Raising a lower bound with T1 and T2 operators, a few at a time: 6 electrons in 5 orbitals of the cyanomethyl anion with the three bonds at C3 each 24° out of plane

The cyanomethyl anion (C₂H₂N⁻, SMILES N#C[CH2-], with its heavy atoms numbered from the left), with the three bonds at C3 each 24° out of plane. Bond lengths in Å: C2–C3 1.35; C3–H5 1.09. We keep 6 electrons in 5 delocalized RHF/cc-pVDZ orbitals, named by their main parts, and freeze the other 16. Filled in the mean field: 1 = σ(C2–C3) + σ(C3–H5), 2 = σ(C2–C3) − σ(C3–H5), 3 = sp(C3). Empty: 4 = σ*(C3–H5), 5 = σ*(C2–C3).

Let a_p and b_p remove an up and a down electron from orbital p, and E_pq = a_p†a_q + b_p†b_q. Then H = Σ h_pq E_pq + ½ Σ (pq|rs) (E_pq E_rs − δ_qr E_ps) is defined by these rounded integrals, with h_pq = h_qp and (pq|rs) = (qp|rs) = (rs|pq). Any others are set to zero. That can drop small repulsion integrals, apart from their mean field, which we add to h. With that and the rounding, this H is only a model of the active space. Energies are in millihartree.
h11 = −3130, h22 = −2632, h33 = −2314, h44 = −1899, h55 = −1875, h12 = −40, h13 = 20, h14 = −175, h15 = 249, h23 = 2, h24 = 276, h25 = 8, h34 = 33, h35 = 14, h45 = 6
(11|11) = 663, (11|22) = 497, (11|33) = 462, (11|44) = 475, (11|55) = 642, (22|22) = 563, (22|33) = 423, (22|44) = 566, (22|55) = 482, (33|33) = 504, (33|44) = 439, (33|55) = 480, (44|44) = 624, (44|55) = 469, (55|55) = 682
(12|12) = 108, (13|13) = 56, (14|14) = 39, (15|15) = 117, (23|23) = 24, (24|24) = 123, (25|25) = 48, (34|34) = 31, (35|35) = 32, (45|45) = 27
(11|12) = 70, (11|13) = −26, (11|14) = 51, (11|15) = −27, (11|23) = 4, (11|24) = −59, (11|25) = 40, (11|34) = −22, (11|35) = −24, (11|45) = −12, (22|12) = −56, (22|13) = −14, (22|14) = 16, (22|15) = −45, (22|23) = 6, (22|24) = −8, (22|25) = −12, (22|34) = 19, (22|35) = 12, (22|45) = −8, (33|12) = 11, (33|13) = 32, (33|14) = 31, (33|15) = −60, (33|23) = −13, (33|24) = −81, (33|25) = −21, (33|34) = −13, (33|35) = −4, (33|45) = 16, (44|12) = −84, (44|13) = −8, (44|14) = 18, (44|15) = −82, (44|23) = 11, (44|24) = −4, (44|25) = −32, (44|34) = 22, (44|35) = 18, (44|45) = −14, (55|12) = 88, (55|13) = −18, (55|14) = 51, (55|15) = −25, (55|23) = −5, (55|24) = −91, (55|25) = 29, (55|34) = −30, (55|35) = −20, (55|45) = 6
(12|13) = 2, (12|14) = −2, (12|15) = 38, (12|23) = −2, (12|24) = −33, (12|25) = 24, (12|34) = −31, (12|35) = −25, (12|45) = 21, (13|14) = −5, (13|15) = −17, (13|23) = −5, (13|24) = −23, (13|25) = −19, (13|34) = 4, (13|35) = −11, (13|45) = 15, (14|15) = −18, (14|23) = −12, (14|24) = −46, (14|25) = 9, (14|34) = −2, (14|35) = 8, (14|45) = −13, (15|23) = −8, (15|24) = 34, (15|25) = 48, (15|34) = 8, (15|35) = −14, (15|45) = 10, (23|24) = 19, (23|25) = 3, (23|34) = −12, (23|35) = −4, (23|45) = −5, (24|25) = 11, (24|34) = 21, (24|35) = −4, (24|45) = −19, (25|34) = −4, (25|35) = −12, (25|45) = −15, (34|35) = 7, (34|45) = −4, (35|45) = −5

E₀ is the lowest energy of this finite-basis H for N↑ = 3 up and N↓ = 3 down electrons. Write u_p = a_p†a_p and d_p = b_p†b_p for the occupations. ⟨H⟩ is linear in the moments, the expectation values of normal-ordered products, which make up the reduced density matrices (RDMs). As H is real, we can take the state to be real, so that a product and its adjoint have the same moment. We also average every state over exchanging up and down, so that ⟨d1⟩ = ⟨u1⟩ and so on. Minimizing ⟨H⟩ over all values of the moments that meet a chosen set of necessary conditions is a semidefinite program, and gives a lower bound (the variational 2-RDM method, or bootstrap).

The N-representability conditions that we impose are:
- Sum rules: ⟨(N↑ − 3)X⟩ = ⟨(N↓ − 3)X⟩ = 0, where X is 1, a_p†a_q or b_p†b_q.
- The square O†O has ⟨O†O⟩ ≥ 0 for every real combination O of the operators in a chosen basis, so that their moment matrix ⟨A†B⟩ is positive semidefinite. It has a block for each way of changing N↑ and N↓, up to exchanging them: a†a (with b†b and 1), a†b, aa, ba, a†a†, a†b†, a and a†. Complete blocks give the P (pair), Q (hole pair) and G (particle–hole) conditions.

For a cubic operator O, the three-body terms cancel in the anticommutator {O†, O} = O†O + OO†, which we take as its square. So ⟨{O†, O}⟩ ≥ 0 is one more condition on the same moments (Erdahl). Cubic operators in the basis get blocks of their own, with entries ⟨{A†, B}⟩. The blocks are a†aa (with b†ba) and b†aa, which if complete give the T2 condition, and aaa and baa, which give T1. As in the T2′ condition, block a†aa can also take linear operators L′ and L″, through ⟨(O + L′)†(O + L′) + (O + L″)(O + L″)†⟩ ≥ 0. We still write this as ⟨{O†, O}⟩, counting L′ and L″ among O's terms and marking them, as in a1′ and a1″.

This H is small enough to diagonalize, so we do that first. To make a trial state, we take the main kets of the exact lowest state, and optimize and round their amplitudes. This trial state, which we don't normalize, gives an upper bound. In its kets, pq creates the singlet pair a_p†b_q† + a_q†b_p†, and pp creates a_p†b_p†.
ψ = 1000|11 22 33⟩ − 75|11 33 44⟩ − 43|22 33 55⟩ − 25|12 33 44⟩ + 21|12 33 55⟩ − 20|11 22 44⟩ − 20|11 33 55⟩ − 16|11 22 55⟩ + 15|11 23 44⟩ − 15|22 33 44⟩ − 8|15 24 33⟩ + 8|22 33 45⟩ − 7|13 22 55⟩ − 6|11 23 55⟩ + 6|12 33 45⟩ − 5|11 22 45⟩ − 5|11 33 45⟩ + 5|33 44 55⟩ + 4|13 22 45⟩ − 3|11 23 45⟩ − 3|11 24 33⟩ + 2|11 44 55⟩ − 2|13 22 44⟩ − |11 24 35⟩ + |13 44 55⟩ + |14 22 33⟩ + |22 44 55⟩
Its energy is U ≈ −9294.300, and its correlation energy, counted from its first ket, is 24. The orbitals hold 1.99, 1.98, 2.00, 0.02 and 0.01 electrons. By the gap we mean U minus the lower bound, and by a gain or loss a rise or fall of the lower bound. We also use E₀ to judge our progress and decide when to stop.

We start with every linear and quadratic operator in the basis. The bound is then −9295.352.

At each step we look for single operators or small groups that would rule out the current minimizer, and shortlist them, mainly by cheap estimates that use ψ. We try each candidate by solving again, and keep the one that raises the bound most per operator. Those that we show or work through are picked afterwards: the winner, and a sample that favours large gains and violations. Choices are made before rounding, and ties or very near ties are broken arbitrarily. Gains, losses and computed bounds follow from the rounded gaps, so a very small gain or loss shows as zero. Moments, matrix entries, weights and other diagnostics are each rounded from unrounded values, so they can disagree in the last digits, or show as zero when small. Numbers are computed in floating point unless they are called proved. Proved bounds are rounded outwards, and the windows between them come from the printed numbers, as do percentages. By the minimizer we mean the optimal moments, taken near their analytic centre if they aren't unique.

In tables, O combines the new operators, and perhaps some already in the basis, so that its square has a negative average at the minimizer.

Steps 1 to 3, showing only what we keep:
step | gap | add | O | ⟨{O†, O}⟩ | in ψ | gain
1 | 1.052 | b4†a5a1, b4†a4a2, b4†a5a2, b5†a4a1, b5†a5a2 | b5†a5a2 − 0.9 b4†a4a2 + 0.8 b4†a5a1 + 0.5 b5†a4a1 + 0.2 b4†a5a2 | −0.0011 | 0.00045 | 0.187
2 | 0.865 | b4†a5a3 | b4†a5a1 − 0.6 b4†a4a2 + 0.4 b4†a5a2 − 0.3 b4†a5a3 + 0.2 b5†a4a1 | −0.00027 | 0.00022 | 0.091
3 | 0.774 | b1†a2a1 | b1†a2a1 + 0.5 b4†a4a2 − 0.3 b4†a5a1 | −0.00020 | 0.00017 | 0.061

The dual solution is a certificate: it writes ⟨H⟩ as the bound plus nonnegative terms, such as weighted squares. A term's slack is its value in ψ, so the slacks add up to the gap and show where the bound, or ψ, falls short. In a tight certificate, an operator's square can therefore have a large weight only if the operator nearly annihilates ψ. A certificate's split into squares isn't unique, so squares that we quote in different places can come from different splits. If a square averages to −v at the minimizer, forcing it up to zero should raise the bound by about kv²/2, where k is its stiffness. A new operator often gains more than that, since it allows other squares too. One extra solve gives the stiffness of every square: 1/k = gᵀ(∇²Φ)⁻¹g, where g is the gradient of that average with respect to the independent moments, and Φ = −μ Σ log det is the interior-point solver's barrier, summed over the blocks and scalar inequalities, at the central path's point with μ = gap/200.

Step 4. The gap is 0.713. We try 31 candidates, and show 11.
Terms with most slack, taking at most one from each block: the square of b4†a5a1 − 0.9 b4†a4a2 + 0.61 b5†a5a2 + 0.4 b5†a4a1 + … with weight 440 has 0.12; the square of a2†a4 + b2†b4 + 0.37 a3†a4 + 0.37 b3†b4 + … with weight 167 has 0.08; the square of a1†a5† − 0.78 a2†a4† + 0.61 a1†a4† + 0.41 a3†a5† + … with weight 135 has 0.06.
(a) The minimizer has ⟨d1a4†a5⟩ = 0.00069 (0.00035 in ψ; coefficient −48 in ⟨H⟩, counting every term with this moment) and ⟨u4d5⟩ = 0.0011 (0.0004 in ψ). For A = b5†a5a1 and B = b4†a5a1,
⟨{A†, A}⟩ = ⟨u5⟩ + ⟨u1u5⟩ − ⟨u1d5⟩ − ⟨u5d5⟩ = 0.00023
⟨{A†, B}⟩ = ⟨a4†a5⟩ − ⟨d1a4†a5⟩ − ⟨d5a4†a5⟩ = −0.00080, ⟨{B†, B}⟩ = ⟨u4⟩ + ⟨u1u5⟩ − ⟨u1d4⟩ − ⟨u4d5⟩ = 0.0018
So O = A + 0.4B has ⟨{O†, O}⟩ = −0.00012, against 0.000094 in ψ.
Adding b5†a5a1 would give the enlarged matrix the lowest eigenvalue −0.00018, whose eigenvector's square has stiffness 1600000, which suggests a gain of 0.026. It gains 0.033.
(b) The minimizer has ⟨a1†a4†a5a2⟩ = −0.00231 (−0.00201 in ψ; coefficient −52 in ⟨H⟩). For A = b5†a5a2, B = b1†a2a1, C = b5†a4a1 and D = b5†a4a3,
⟨{A†, A}⟩ = ⟨u5⟩ + ⟨u2u5⟩ − ⟨u2d5⟩ − ⟨u5d5⟩ = 0.000639
⟨{A†, B}⟩ = ⟨a1†b5†b1a5⟩ = 0.000184, ⟨{B†, B}⟩ = ⟨u1⟩ + ⟨u1u2⟩ − ⟨u1d1⟩ − ⟨u1d2⟩ = 0.00023
⟨{A†, C}⟩ = ⟨a1†a4†a5a2⟩ = −0.002313, ⟨{B†, C}⟩ = −⟨a1†b4†b2a5⟩ = −0.00092, ⟨{C†, C}⟩ = ⟨u5⟩ + ⟨u1u4⟩ − ⟨u1d5⟩ − ⟨u4d5⟩ = 0.00879
⟨{A†, D}⟩ = ⟨a2†a5†a4a3⟩ = 0.00056, ⟨{B†, D}⟩ = 0, ⟨{C†, D}⟩ = ⟨u4a1†a3⟩ − ⟨d5a1†a3⟩ = 0.00004, ⟨{D†, D}⟩ = ⟨u5⟩ + ⟨u3u4⟩ − ⟨u3d5⟩ − ⟨u4d5⟩ = 0.0074
So O = A + 0.3B + 0.3C − 0.1D has ⟨{O†, O}⟩ = −0.000033, against 0.00018 in ψ.
Adding b5†a4a3 would give eigenvalue −0.00010 and stiffness 6800000, so we expect 0.034. It gains 0.065.
(c) For A = b2†a2a1 and B = b2†a3a2,
⟨{A†, A}⟩ = ⟨u2⟩ + ⟨u1u2⟩ − ⟨u1d2⟩ − ⟨u2d2⟩ = 0.00030
⟨{A†, B}⟩ = −⟨u2a1†a3⟩ + ⟨d2a1†a3⟩ = −0.00075, ⟨{B†, B}⟩ = ⟨u2⟩ + ⟨u2u3⟩ − ⟨u2d2⟩ − ⟨u2d3⟩ = 0.00103
So O = A + 0.6B has ⟨{O†, O}⟩ = −0.00023, against 0.00024 in ψ.
Adding b2†a2a1 and b2†a3a2 would give eigenvalue −0.00029 and stiffness 1400000, so we expect 0.059. They gain 0.066, and separately they gain 0.026 and 0.003.
Gains from other candidates: b1†a5a4 → 0.016; b3†a3a1 → 0.017; b4†a4a1 → 0.014; b4†a4a3 → 0.022; b4†a5a4 → 0.003; b5†a4a2 and b5†a4a3 → 0.112; b5†a5a4 → 0.006; b5a5a1, b1a5a4 and b2a5a4 → 0.028.
We keep b5†a4a3, which takes two electrons from sp(C3) and σ*(C3–H5) and puts one into σ*(C2–C3). Since b5†a4a3 takes an electron from the nearly empty σ*(C3–H5), and its adjoint puts an electron into the nearly full sp(C3), both nearly annihilate ψ, and its square averages to only 0.0076 there. The new certificate has b5†a4a3 in the square of b4†a5a1 − 0.98 b4†a4a2 + 0.77 b5†a5a2 − 0.12 b5†a4a3 + …, with weight 376.

Step 5. The gap is 0.648. We try 31 candidates, and show 11.
Slack in each block or other part of the certificate, leaving out any that rounds to zero: a†a 0.22, a†b 0.07, ba 0.04, a†a† 0.07, a†b† 0.10, b†aa 0.15.
(a) The minimizer has ⟨d1a4†a5⟩ = 0.0007 (0.0003 in ψ; coefficient −48 in ⟨H⟩) and ⟨u5d5⟩ = 0.00375 (0.00354 in ψ). For A = b5†a5a1, B = b2†a2a1, C = b4†a5a1 and D = b5†a4a2,
⟨{A†, A}⟩ = ⟨u5⟩ + ⟨u1u5⟩ − ⟨u1d5⟩ − ⟨u5d5⟩ = 0.00021
⟨{A†, B}⟩ = −⟨a2†b5†b2a5⟩ = 0.00025, ⟨{B†, B}⟩ = ⟨u2⟩ + ⟨u1u2⟩ − ⟨u1d2⟩ − ⟨u2d2⟩ = 0.00030
⟨{A†, C}⟩ = ⟨a4†a5⟩ − ⟨d1a4†a5⟩ − ⟨d5a4†a5⟩ = −0.00077, ⟨{B†, C}⟩ = −⟨a2†b4†b2a5⟩ = −0.00024, ⟨{C†, C}⟩ = ⟨u4⟩ + ⟨u1u5⟩ − ⟨u1d4⟩ − ⟨u4d5⟩ = 0.0018
⟨{A†, D}⟩ = ⟨a1†a5†a4a2⟩ = 0.00020, ⟨{B†, D}⟩ = ⟨a1†b5†b2a4⟩ = −0.0004, ⟨{C†, D}⟩ = 0, ⟨{D†, D}⟩ = ⟨u5⟩ + ⟨u2u4⟩ − ⟨u2d5⟩ − ⟨u4d5⟩ = 0.0022
So O = A − 0.5B + 0.3C − 0.2D has ⟨{O†, O}⟩ = −0.00027, against 0.00018 in ψ.
Adding b2†a2a1, b5†a5a1 and b5†a4a2 would give eigenvalue −0.00033 and stiffness 2100000, so we expect 0.11. They gain 0.177, and separately they gain 0.025, 0.029 and 0.047.
(b) The minimizer has ⟨u4⟩ = 0.0087 (0.0084 in ψ) and ⟨d4a1†a2⟩ = 0.00201 (0.00224 in ψ; coefficient −336 in ⟨H⟩). For A = b2a5a4, B = b1a5a4 and C = b5a5a1,
⟨{A†, A}⟩ = 1 − ⟨u2⟩ − ⟨u4⟩ − ⟨u5⟩ + ⟨u2d4⟩ + ⟨u2d5⟩ + ⟨u4u5⟩ = −0.00005
⟨{A†, B}⟩ = −⟨a1†a2⟩ + ⟨d4a1†a2⟩ + ⟨d5a1†a2⟩ = −0.00019, ⟨{B†, B}⟩ = 1 − ⟨u1⟩ − ⟨u4⟩ − ⟨u5⟩ + ⟨u1d4⟩ + ⟨u1d5⟩ + ⟨u4u5⟩ = 0.0002
⟨{A†, C}⟩ = ⟨a1†b5†b2a4⟩ = −0.00039, ⟨{B†, C}⟩ = ⟨a1†b4†b1a5⟩ = −0.0003, ⟨{C†, C}⟩ = 1 − ⟨u1⟩ − 2⟨u5⟩ + ⟨u1u5⟩ + ⟨u1d5⟩ + ⟨u5d5⟩ = 0.0020
So O = A + 0.6B + 0.3C has ⟨{O†, O}⟩ = −0.00037, against 0.000072 in ψ.
Adding b5a5a1, b1a5a4 and b2a5a4 would give eigenvalue −0.00026 and stiffness 960000, so we expect 0.032. They gain 0.031, and separately they gain 0.000, 0.000 and 0.001.
Gains from other candidates: b1†a3a1 → 0.007; b1†a5a1 → 0.007; b1†a5a4 → 0.015; b2†a2a1, b2†a3a2 and b5†a5a1 → 0.093; b4†a4a1 → 0.043; b4†a4a3 → 0.021; b5†a5a1 → 0.029; b5†a4a2 → 0.047; b5†a5a4 → 0.006.
We keep b2†a2a1, b5†a5a1 and b5†a4a2. Since b5†a4a2 takes an electron from the nearly empty σ*(C3–H5), and its adjoint takes an electron from the nearly empty σ*(C2–C3), both nearly annihilate ψ, and its square averages to only 0.0023 there. The new certificate has b5†a4a2 in the square of b4†a4a2 − 0.95 b4†a5a1 − 0.95 b5†a5a2 + 0.69 b5†a4a2 − 0.68 b5†a4a1 + …, with weight 258, and its cross terms with b5†a4a2 supply 241 of the coefficient 352 of ⟨d5a1†a2⟩ in ⟨H⟩.

Step 6. The gap is 0.471. We try 31 candidates.
Terms with most slack: the square of a2†a4 + b2†b4 − 0.76 a1†a5 − 0.76 b1†b5 + … with weight 118 has 0.08; the square of b5†a5a2 + 0.61 b1†a2a1 + 0.44 b5†a5a1 + 0.43 b5†a4a1 + … with weight 172 has 0.06.
As a check, we then solve for each operator not yet in block b†aa, with these gains: b1†a3a1 → 0.005; b1†a4a1 → 0.001; b1†a5a1 → 0.003; b1†a3a2 → 0.013; b1†a4a2 → 0.003; b1†a5a2 → 0.003; b1†a4a3 → 0.001; b1†a5a3 → 0.001; b1†a5a4 → 0.026; b2†a3a1 → 0.005; b2†a4a1 → 0.001; b2†a5a1 → 0.002; b2†a3a2 → 0.022; b2†a4a2 → 0.002; b2†a5a2 → 0.003; b2†a4a3 → 0.001; b2†a5a3 → 0.000; b2†a5a4 → 0.006; b3†a2a1 → 0.001; b3†a3a1 → 0.004; b3†a4a1 → 0.000; b3†a5a1 → 0.001; b3†a3a2 → 0.008; b3†a4a2 → 0.004; b3†a5a2 → 0.001; b3†a4a3 → 0.001; b3†a5a3 → 0.001; b3†a5a4 → 0.002; b4†a2a1 → 0.001; b4†a3a1 → 0.000; b4†a4a1 → 0.012; b4†a3a2 → 0.001; b4†a4a3 → 0.011; b4†a5a4 → 0.007; b5†a2a1 → 0.001; b5†a3a1 → 0.001; b5†a3a2 → 0.001; b5†a5a3 → 0.012; b5†a5a4 → 0.007.
The best of these is also the best of our candidates. We keep b1†a5a4.

Step 7. The gap is 0.445. We try 28 candidates, and show 4.
Gains from some candidates: b1†a4a1, b1†a5a1 and b2†a4a1 → 0.019; b2†a3a2 → 0.018; b3†a2a1 → 0.001; b4†a4a3 → 0.015.
A larger group can help where its members can't. So when progress is slow, we may also add many of a block's operators at once, and repeatedly drop those that the certificate needs least. Of the groups along the way that are small enough for one step (never over 14) and keep over 15% of the gain that the pruning starts with, we take the one that gains most per operator. Blocks that are hardly violated or lack fewer than four operators are left out. A dash means that the operators added gain too little to be worth pruning, or that pruning left no such group. In block a†aa the pruning starts from only 64 of the missing operators.
block | lowest eigenvalue if complete | missing operators | gain from all | group left by pruning | its gain | per operator
a†aa | −0.00088 | 185 | 0.417 | u1a4, u1a5, u2a4, u3a4, d1a4, b2†b5a1, d2a4, d3a4, b3†b1a5, d4a4, b4†b5a4, b5†b4a5, a4′, a5″ | 0.034 | 0.0024
b†aa | −0.00046 | 38 | 0.393 | b1†a4a1, b1†a5a1, b1†a4a2, b2†a4a1, b4†a2a1, b4†a3a1, b4†a5a4, b5†a5a4 | 0.110 | 0.014
baa | −0.00037 | 50 | 0.315 | b1a2a1, b3a2a1, b2a3a1, b3a3a1, b4a4a1, b4a5a1, b5a5a1, b3a3a2, b4a4a2, b5a5a2, b2a5a4 | 0.103 | 0.0094
We keep b2†a3a2.

Step 8. The gap is 0.427. We try 30 candidates, and show 8.
Slack by part: a†a 0.182, a†b 0.037, ba 0.032, a†a† 0.023, a†b† 0.065, b†aa 0.088.
The minimizer has ⟨u4d5⟩ = 0.0009 (0.0004 in ψ). For A = b5†a5a4, B = b4†a5a4, C = b4†a4a2 and D = b5†a4a1,
⟨{A†, A}⟩ = ⟨u5⟩ + ⟨u4u5⟩ − ⟨u4d5⟩ − ⟨u5d5⟩ = 0.00002
⟨{A†, B}⟩ = ⟨a4†a5⟩ − ⟨d4a4†a5⟩ − ⟨d5a4†a5⟩ = −0.000097, ⟨{B†, B}⟩ = ⟨u4⟩ + ⟨u4u5⟩ − ⟨u4d4⟩ − ⟨u4d5⟩ = 0.00012
⟨{A†, C}⟩ = ⟨a2†b5†b4a5⟩ = 0.00006, ⟨{B†, C}⟩ = −⟨u4a2†a5⟩ + ⟨d4a2†a5⟩ = 0.00007, ⟨{C†, C}⟩ = ⟨u4⟩ + ⟨u2u4⟩ − ⟨u2d4⟩ − ⟨u4d4⟩ = 0.00037
⟨{A†, D}⟩ = −⟨u4a1†a5⟩ + ⟨d5a1†a5⟩ = −0.00015, ⟨{B†, D}⟩ = ⟨a1†b4†b5a5⟩ = 0.00002, ⟨{C†, D}⟩ = −⟨a1†b4†b5a2⟩ = 0.0014, ⟨{D†, D}⟩ = ⟨u5⟩ + ⟨u1u4⟩ − ⟨u1d5⟩ − ⟨u4d5⟩ = 0.009
So O = A + 0.6B − 0.5C + 0.1D has ⟨{O†, O}⟩ = −0.00014, against 0.00022 in ψ.
Adding b4†a5a4 and b5†a5a4 would give eigenvalue −0.00019 and stiffness 610000, so we expect 0.011. They gain 0.016, and separately they gain 0.007 and 0.005.
Other candidates:
add | lowest eigenvector of the enlarged matrix | eigenvalue −v | eigenvector's square in ψ | k | kv²/2 | gain
b2†a3a1 | 0.7 b2†a2a1 − 0.4 b1†a2a1 − 0.3 b5†a5a2 + 0.07 b2†a3a1 + … | −0.000017 | 0.000067 | 16000000 | 0.002 | 0.006
b2†a5a2 | 0.5 b5†a5a2 − 0.5 b2†a2a1 + 0.3 b1†a2a1 − 0.09 b2†a5a2 + … | −0.000016 | 0.000084 | 14000000 | 0.002 | 0.004
b3†a5a4 | 0.6 b5†a5a1 − 0.5 b1†a2a1 + 0.4 b4†a4a2 − 0.005 b3†a5a4 + … | −0.000015 | 0.000077 | 7700000 | 0.001 | 0.002
b4†a4a3 | 0.5 b5†a5a2 − 0.4 b5†a5a1 + 0.4 b1†a2a1 − 0.3 b4†a4a3 + … | −0.000069 | 0.000055 | 5700000 | 0.014 | 0.017
b4†a5a4 | 0.6 b4†a5a4 + 0.4 b4†a5a1 − 0.4 b4†a4a2 + 0.4 b5†a5a2 + … | −0.00011 | 0.000056 | 580000 | 0.004 | 0.007
b5†a5a3 | 0.7 b5†a5a1 − 0.4 b1†a2a1 + 0.4 b4†a5a1 − 0.4 b5†a5a3 + … | −0.000078 | 0.000071 | 3700000 | 0.011 | 0.020
b5†a5a4 | 0.7 b5†a5a4 − 0.4 b4†a4a2 + 0.4 b4†a5a1 + 0.2 b4†a5a2 + … | −0.00010 | 0.000093 | 700000 | 0.004 | 0.005
We keep b5†a5a3, which takes two electrons from sp(C3) and σ*(C2–C3) and puts one into σ*(C2–C3).

Step 9. The gap is 0.407. We try 30 candidates, and show 10.
add | eigenvector | −v | in ψ | k | kv²/2 | gain
b1†a5a1, b4†a5a4, b5†a5a4 | 0.7 b5†a5a4 + 0.5 b4†a5a4 + 0.4 b4†a5a1 − 0.3 b4†a4a2 + … | −0.00024 | 0.000036 | 760000 | 0.022 | 0.028
b1†a3a2 | 0.8 b1†a2a1 − 0.3 b4†a5a1 − 0.2 b2†a2a1 + 0.2 b1†a3a2 + … | −0.000053 | 0.000068 | 7600000 | 0.011 | 0.014
b1†a4a2 | 0.7 b4†a4a2 + 0.5 b2†a2a1 − 0.3 b4†a5a1 + 0.1 b1†a4a2 + … | −0.000014 | 0.000048 | 9900000 | 0.001 | 0.003
b2†a5a1 | 0.6 b5†a5a2 + 0.4 b1†a2a1 − 0.3 b5†a5a1 + 0.1 b2†a5a1 + … | −0.000015 | 0.000056 | 9100000 | 0.001 | 0.003
b3†a4a2 | 0.7 b4†a4a2 − 0.4 b4†a5a1 + 0.3 b2†a2a1 − 0.1 b3†a4a2 + … | −0.000019 | 0.000067 | 9500000 | 0.002 | 0.004
b3†a5a4 | 0.7 b4†a4a2 − 0.3 b1†a2a1 + 0.3 b5†a5a1 − 0.003 b3†a5a4 + … | −0.0000057 | 0.000036 | 26000000 | <0.001 | 0.001
b4†a4a1 | 0.6 b5†a5a1 + 0.5 b4†a4a1 + 0.3 b2†a2a1 + 0.3 b2†a3a2 + … | −0.000033 | 0.000027 | 5000000 | 0.003 | 0.005
b4†a4a3 | 0.6 b5†a5a2 − 0.5 b4†a4a3 + 0.4 b2†a2a1 − 0.3 b5†a5a3 + … | −0.000076 | 0.000056 | 3800000 | 0.011 | 0.015
b4†a5a4 | 0.6 b4†a5a4 + 0.4 b4†a5a1 − 0.4 b4†a4a2 + 0.4 b5†a5a2 + … | −0.00011 | 0.000057 | 600000 | 0.004 | 0.006
b5†a5a4 | 0.7 b5†a5a4 − 0.4 b4†a4a2 + 0.4 b4†a5a1 + 0.2 b4†a5a2 + … | −0.00011 | 0.00010 | 740000 | 0.004 | 0.006
We keep b4†a4a3, which takes two electrons from sp(C3) and σ*(C3–H5) and puts one into σ*(C3–H5).

Step 10. The gap is 0.392. We try 30 candidates, and show 7.
(a) For A = b1†a2a1, B = b1†a3a1, C = b2†a3a2 and D = b5†a4a1,
⟨{A†, A}⟩ = ⟨u1⟩ + ⟨u1u2⟩ − ⟨u1d1⟩ − ⟨u1d2⟩ = 0.000128
⟨{A†, B}⟩ = ⟨u1a2†a3⟩ − ⟨d1a2†a3⟩ = −0.000044, ⟨{B†, B}⟩ = ⟨u1⟩ + ⟨u1u3⟩ − ⟨u1d1⟩ − ⟨u1d3⟩ = 0.00132
⟨{A†, C}⟩ = ⟨a1†b2†b1a3⟩ = −0.000100, ⟨{B†, C}⟩ = −⟨a1†b2†b1a2⟩ = −0.001250, ⟨{C†, C}⟩ = ⟨u2⟩ + ⟨u2u3⟩ − ⟨u2d2⟩ − ⟨u2d3⟩ = 0.00131
⟨{A†, D}⟩ = −⟨a1†b4†b2a5⟩ = −0.00077, ⟨{B†, D}⟩ = −⟨a1†b4†b3a5⟩ = −0.00002, ⟨{C†, D}⟩ = 0, ⟨{D†, D}⟩ = ⟨u5⟩ + ⟨u1u4⟩ − ⟨u1d5⟩ − ⟨u4d5⟩ = 0.0092
So O = A + 0.7B + 0.7C + 0.1D has ⟨{O†, O}⟩ = −0.000075, against 0.00024 in ψ.
Adding b1†a3a1 would give eigenvalue −0.00010 and stiffness 1700000, so we expect 0.009. It gains 0.018.
(b) The minimizer has ⟨u4d5⟩ = 0.0008 (0.0004 in ψ). For A = b5†a5a4, B = b4†a4a2 and C = b5†a4a1,
⟨{A†, A}⟩ = ⟨u5⟩ + ⟨u4u5⟩ − ⟨u4d5⟩ − ⟨u5d5⟩ = −0.000002
⟨{A†, B}⟩ = ⟨a2†b5†b4a5⟩ = 0.000061, ⟨{B†, B}⟩ = ⟨u4⟩ + ⟨u2u4⟩ − ⟨u2d4⟩ − ⟨u4d4⟩ = 0.00035
⟨{A†, C}⟩ = −⟨u4a1†a5⟩ + ⟨d5a1†a5⟩ = −0.00017, ⟨{B†, C}⟩ = −⟨a1†b4†b5a2⟩ = 0.00135, ⟨{C†, C}⟩ = ⟨u5⟩ + ⟨u1u4⟩ − ⟨u1d5⟩ − ⟨u4d5⟩ = 0.0092
So O = A − 0.4B + 0.1C has ⟨{O†, O}⟩ = −0.000045, against 0.00017 in ψ.
Adding b5†a5a4 would give eigenvalue −0.00013 and stiffness 750000, so we expect 0.006. It gains 0.007.
Gains from other candidates: b1†a3a2 → 0.017; b1†a4a2 → 0.003; b2†a5a4 → 0.001; b4†a5a4 → 0.009; b5†a2a1 → 0.003.
We keep b1†a3a1.

Step 11. The gap is 0.374. We try 32 candidates, and show 10.
add | eigenvector | −v | in ψ | k | kv²/2 | gain
b1†a4a1, b1†a5a1, b2†a4a1 | 0.6 b1†a4a1 − 0.5 b1†a5a1 + 0.5 b4†a5a1 + 0.3 b2†a4a1 + … | −0.00017 | 0.00011 | 1100000 | 0.016 | 0.021
b1†a5a1, b4†a5a4, b5†a5a4 | 0.6 b5†a5a4 + 0.5 b4†a5a4 + 0.4 b4†a5a1 − 0.3 b4†a4a2 + … | −0.00027 | 0.000040 | 840000 | 0.031 | 0.037
b1†a3a2 | 0.8 b1†a2a1 − 0.3 b2†a2a1 − 0.2 b4†a5a1 + 0.2 b1†a3a2 + … | −0.000072 | 0.000047 | 6900000 | 0.018 | 0.022
b2†a3a1 | 0.6 b1†a2a1 − 0.6 b2†a2a1 − 0.3 b4†a5a1 − 0.09 b2†a3a1 + … | −0.000028 | 0.000068 | 18000000 | 0.007 | 0.011
b3†a2a1 | 0.7 b1†a2a1 − 0.5 b2†a2a1 − 0.3 b4†a5a1 + 0.2 b3†a2a1 + … | −0.000039 | 0.000072 | 6800000 | 0.005 | 0.011
b3†a4a2 | 0.8 b4†a4a2 − 0.4 b4†a5a1 + 0.2 b5†a4a2 − 0.1 b3†a4a2 + … | −0.000018 | 0.000053 | 11000000 | 0.002 | 0.005
b4†a5a4 | 0.6 b4†a5a4 + 0.4 b4†a5a1 + 0.4 b5†a5a2 − 0.3 b4†a4a2 + … | −0.00016 | 0.000062 | 580000 | 0.007 | 0.012
b5†a2a1 | 0.7 b5†a5a1 − 0.5 b2†a2a1 − 0.2 b2†a3a2 + 0.002 b5†a2a1 + … | −0.0000060 | 0.000046 | 18000000 | <0.001 | 0.002
b5†a5a4 | 0.8 b5†a5a4 + 0.4 b4†a5a1 − 0.4 b4†a4a2 − 0.2 b5†a5a1 + … | −0.00012 | 0.00010 | 780000 | 0.006 | 0.006
b5a5a2, b1a5a4 | b1a5a4 − 0.09 b5a5a2 | −0.0000069 | 0.000041 | 1400000 | <0.001 | 0.000
We keep b1†a3a2. The new certificate has b1†a3a2 in the square of b1†a2a1 + 0.49 b5†a5a2 − 0.47 b4†a5a1 + 0.2 b1†a3a2 − 0.16 b2†a3a2 + …, with weight 276, and its cross terms with b1†a3a2 supply 18 of the coefficient 44 of ⟨d3a1†a2⟩ in ⟨H⟩.

Step 12. The gap is 0.352. We try 30 candidates, and show 10.
Terms with most slack: the square of a2†a4 + b2†b4 − 0.72 a1†a5 − 0.72 b1†b5 + … with weight 104 has 0.08; the square of b1†a2a1 − 0.65 b4†a5a1 + 0.62 b5†a5a2 + 0.5 b4†a4a2 + … with weight 226 has 0.034.
(a) The minimizer has ⟨u4d5⟩ = 0.0009 (0.0004 in ψ) and ⟨u4d4⟩ = 0.00812 (0.00789 in ψ). For A = b4†a5a4, B = b5†a5a1, C = b4†a4a2 and D = b4†a5a1,
⟨{A†, A}⟩ = ⟨u4⟩ + ⟨u4u5⟩ − ⟨u4d4⟩ − ⟨u4d5⟩ = 0.000099
⟨{A†, B}⟩ = −⟨a1†b4†b5a4⟩ = −0.000080, ⟨{B†, B}⟩ = ⟨u5⟩ + ⟨u1u5⟩ − ⟨u1d5⟩ − ⟨u5d5⟩ = 0.000283
⟨{A†, C}⟩ = −⟨u4a2†a5⟩ + ⟨d4a2†a5⟩ = 0.000100, ⟨{B†, C}⟩ = 0, ⟨{C†, C}⟩ = ⟨u4⟩ + ⟨u2u4⟩ − ⟨u2d4⟩ − ⟨u4d4⟩ = 0.00034
⟨{A†, D}⟩ = ⟨u5a1†a4⟩ − ⟨d4a1†a4⟩ = −0.00010, ⟨{B†, D}⟩ = ⟨a4†a5⟩ − ⟨d1a4†a5⟩ − ⟨d5a4†a5⟩ = −0.00058, ⟨{C†, D}⟩ = ⟨a1†a5†a4a2⟩ = 0.00017, ⟨{D†, D}⟩ = ⟨u4⟩ + ⟨u1u5⟩ − ⟨u1d4⟩ − ⟨u4d5⟩ = 0.00189
So O = A + 0.9B − 0.4C + 0.3D has ⟨{O†, O}⟩ = −0.000085, against 0.00022 in ψ.
Adding b4†a5a4 would give eigenvalue −0.00017 and stiffness 540000, so we expect 0.008. It gains 0.013.
(b) The minimizer has ⟨u4d5⟩ = 0.0009 (0.0004 in ψ). For A = b5†a5a4, B = b4†a4a2 and C = b5†a4a1,
⟨{A†, A}⟩ = ⟨u5⟩ + ⟨u4u5⟩ − ⟨u4d5⟩ − ⟨u5d5⟩ = 0.000015
⟨{A†, B}⟩ = ⟨a2†b5†b4a5⟩ = 0.000074, ⟨{B†, B}⟩ = ⟨u4⟩ + ⟨u2u4⟩ − ⟨u2d4⟩ − ⟨u4d4⟩ = 0.00034
⟨{A†, C}⟩ = −⟨u4a1†a5⟩ + ⟨d5a1†a5⟩ = −0.00019, ⟨{B†, C}⟩ = −⟨a1†b4†b5a2⟩ = 0.00131, ⟨{C†, C}⟩ = ⟨u5⟩ + ⟨u1u4⟩ − ⟨u1d5⟩ − ⟨u4d5⟩ = 0.0090
So O = A − 0.5B + 0.1C has ⟨{O†, O}⟩ = −0.000053, against 0.00017 in ψ.
Adding b5†a5a4 would give eigenvalue −0.00013 and stiffness 740000, so we expect 0.006. It gains 0.007.
Gains from other candidates: b1†a4a1, b1†a5a1 and b2†a4a1 → 0.023; b1†a5a1 and b2†a5a2 → 0.010; b1†a5a1, b4†a5a4 and b5†a5a4 → 0.037; b2†a3a1 → 0.007; b2†a5a1 → 0.003; b2†a5a2 → 0.005; b3†a2a1 → 0.002; b3†a3a2 → 0.005.
We keep b4†a5a4, which takes two electrons from σ*(C3–H5) and σ*(C2–C3) and puts one into σ*(C3–H5).

Step 13. The gap is 0.339. We try 29 candidates, and show 4.
Gains from some candidates: b3†a3a2 → 0.005; b3†a5a4 → 0.001; b4†a3a2 → 0.002; b5†a5a4 → 0.011.
We again add many operators at once and prune them. In block a†aa the pruning starts from only 64 of the missing operators.
block | lowest eigenvalue if complete | missing operators | gain from all | group left by pruning | its gain | per operator
a†aa | −0.00080 | 185 | 0.311 | u1a4, u1a5, u2a4, u3a4, b1†b5a1, d1a4, b2†b5a1, d2a4, b2†b1a5, d2a5, d3a4, d4a4, b5†b4a5, a4′ | 0.016 | 0.0011
b†aa | −0.00042 | 32 | 0.287 | b1†a4a1, b1†a5a2, b2†a4a1, b2†a5a1, b3†a4a1, b3†a5a1, b3†a4a2, b3†a5a2, b4†a2a1, b4†a3a2, b5†a2a1, b5†a3a1, b5†a3a2, b5†a5a4 | 0.174 | 0.012
baa | −0.00029 | 50 | 0.232 | b1a2a1, b2a2a1, b3a2a1, b1a3a1, b2a3a1, b3a3a1, b4a4a1, b4a5a1, b5a5a1, b2a3a2, b3a3a2, b4a4a2, b4a5a2, b5a5a2 | 0.105 | 0.0075
We keep b1†a4a1, b1†a5a2, b2†a4a1, b2†a5a1, b3†a4a1, b3†a5a1, b3†a4a2, b3†a5a2, b4†a2a1, b4†a3a2, b5†a2a1, b5†a3a1, b5†a3a2 and b5†a5a4.

At step 1 we also tried adding many operators at once and pruning them, but got no better small group. With 32 operators added, the bound is −9294.465 and the gap is 0.165. We stop here to keep the program small.

To judge what completing one block would gain, we can add up kv²/2 over the negative eigenvectors that it would have at the last minimizer:
block | lowest eigenvalue | Σ kv²/2 | gain
a†aa | −0.00041 | 0.74 | 0.137
b†aa | −0.00018 | 0.13 | 0.113
aaa | 0 | 0 | 0.000
baa | −0.00018 | 0.092 | 0.088
Completing every cubic block would leave a gap of 0.028.

The sum-of-squares certificate for the conditions that we chose, rounded to rational numbers and verified in exact arithmetic, proves E₀ ≥ −9294.465. These are some of its main squares:
weight | operator | slack
510 | b4†a4a2 − 0.79 b4†a5a1 − 0.44 b5†a5a1 − 0.37 b5†a4a1 + … | 0.009
426 | b5†a5a2 + 0.39 b1†a4a1 + 0.38 b5†a4a1 − 0.32 b5†a4a2 + … | 0.008
307 | b5†a5a4 + 0.52 b4†a5a4 + 0.45 b1†a4a1 + 0.39 b1†a2a1 + … | 0.009
285 | b2†a2a1 + 0.33 b2†a3a2 − 0.24 b5†a5a1 + 0.22 b4†a5a4 + … | 0.013
267 | b3†a5a1 + 0.86 b3†a4a2 − 0.58 b1†a4a1 − 0.53 b2†a5a1 + … | 0.011
179 | b2†a5a1 − 0.8 b1†a4a1 − 0.63 b2†a4a1 − 0.52 b3†a4a2 + … | 0.008

With the trial state, we have proved −9294.465 ≤ E₀ ≤ −9294.299, a window of 0.166, or 0.69% of ψ's correlation energy. Our earlier diagonalization gave E₀ ≈ −9294.327, so the lower bound is off by 0.138 and the upper by 0.028.